⁵⁰Cr in Elliott's model with spin–orbit coupling: Casimir bounds

⁵⁰Cr is modelled as four protons and six neutrons in the pf shell, a finite basis of ten oscillator orbitals, outside ⁴⁰Ca. In MeV,
H = −0.01 Q·Q − Σl·s,
where Q = Σ √(16π/5) r²Y₂ is Elliott's quadrupole operator within the shell (oscillator length 1), and Σl·s is the spin–orbit coupling. Bound the ground-state energy E.

Bounds are rounded outwards (lower ones down, upper ones up). Gaps come from the printed numbers.

E is at least the sum of the terms' separate minima, which group theory bounds. Q·Q = 4C − 3L(L + 1) ≤ 4C, with the SU(3) Casimir C = λ² + μ² + λμ + 3λ + 3μ. The orbital symmetry is a Young diagram of 10 boxes, with at most four columns (for the four spin–isospin states), the first two holding at least 6. Its greatest C comes from giving its rows to orbitals (n_z, n_x, n_y) in an extreme order, with λ = Σ(n_z − n_x) and μ = Σ(n_x − n_y). For [4 4 2],
4·(3,0,0) + 4·(2,1,0) + 2·(2,0,1) = (24, 4, 2), so (λ, μ) = (20, 2) and C = 510.
Another order gives 4·(3,0,0) + 4·(2,1,0) + 2·(1,2,0) = (22, 8, 0), so (λ, μ) = (14, 8) and C = 438.
The best eight of the 23 diagrams are:
diagram | quanta | (λ, μ) | C | −0.04 C
[4 4 2] | (24, 4, 2) | (20, 2) | 510 | −20.4
[4 3 3] | 4·(3,0,0) + 3·(2,1,0) + 3·(2,0,1) = (24, 3, 3) | (21, 0) | 504 | −20.16
[4 4 1 1] | 4·(3,0,0) + 4·(2,1,0) + (2,0,1) + (1,2,0) = (23, 6, 1) | (17, 5) | 465 | −18.6
[4 3 2 1] | 4·(3,0,0) + 3·(2,1,0) + 2·(2,0,1) + (1,2,0) = (23, 5, 2) | (18, 3) | 450 | −18
[4 3 1 1 1] | 4·(3,0,0) + 3·(2,1,0) + (2,0,1) + (1,2,0) + (1,1,1) = (22, 6, 2) | (16, 4) | 396 | −15.84
[4 2 2 2] | 4·(3,0,0) + 2·(2,1,0) + 2·(2,0,1) + 2·(1,2,0) = (22, 6, 2) | (16, 4) | 396 | −15.84
[3 3 3 1] | 3·(3,0,0) + 3·(2,1,0) + 3·(2,0,1) + (1,2,0) = (22, 5, 3) | (17, 2) | 384 | −15.36
[4 2 2 1 1] | 4·(3,0,0) + 2·(2,1,0) + 2·(2,0,1) + (1,2,0) + (1,1,1) = (22, 5, 3) | (17, 2) | 384 | −15.36

Next, l·s is 3/2 in f7/2, 1/2 in p3/2, −1 in p1/2 and −2 in f5/2. Filling in that order with protons and with neutrons, Σl·s ≤ [4·(3/2)] + [6·(3/2)] = 15. Together, E ≥ −20.4 − 1·15 = −35.4 MeV.

The density-matrix conditions DQG (⟨O†O⟩ ≥ 0 for O quadratic in the nucleon operators) and T1, T2 (⟨O†O + OO†⟩ ≥ 0 for cubic O), averaged over isospin with ⟨T²⟩ ≥ 2, treat the terms together. The caps Q·Q ≤ 2040 and Σl·s ≤ 15 can be added to them. Gaps to the best upper bound are shares of the quadrupole energy's cap, 20.4 MeV, and the relaxations' means are uncertified.
method | bound | gap | ⟨Q·Q⟩ | ⟨Σl·s⟩ | time
separate minima | ≥ −35.40 | 56% | – | – | –
DQG | ≥ −29.62 | 27% | 2134.16 | 8.28 | 0.2 s
DQG, caps | ≥ −29.57 | 27% | 2040.00 | 9.16 | 0.2 s
DQG, T1, T2 | ≥ −26.50 | 12% | 1768.94 | 8.80 | 24 s
DQG, T1, T2, caps | ≥ −26.50 | 12% | 1768.94 | 8.80 | 29 s
Hartree–Fock | ≤ −24.04 | – | 1581.11 | 8.23 | 0.2 s

The DQG optimum exceeds Q·Q's cap by 94.16. Adding one cap alone raises its bound to −29.57 for Q·Q, and the other changes nothing to these digits. With T1 and T2, the caps add nothing to these digits. In the best trial state, the terms fall short of their caps by 0.01·(2040 − 1581.11) ≈ 4.59 MeV (Q·Q) and 1·(15 − 8.23) ≈ 6.77 MeV (Σl·s). In all, −26.50 ≤ E ≤ −24.04 MeV, with the lower bound from the row for DQG, T1 and T2, whose own certificate isn't printed. Since no other term can pass its cap, the ground state has ⟨Q·Q⟩ ≥ (24.04 − 1·15)/0.01 ≥ 904.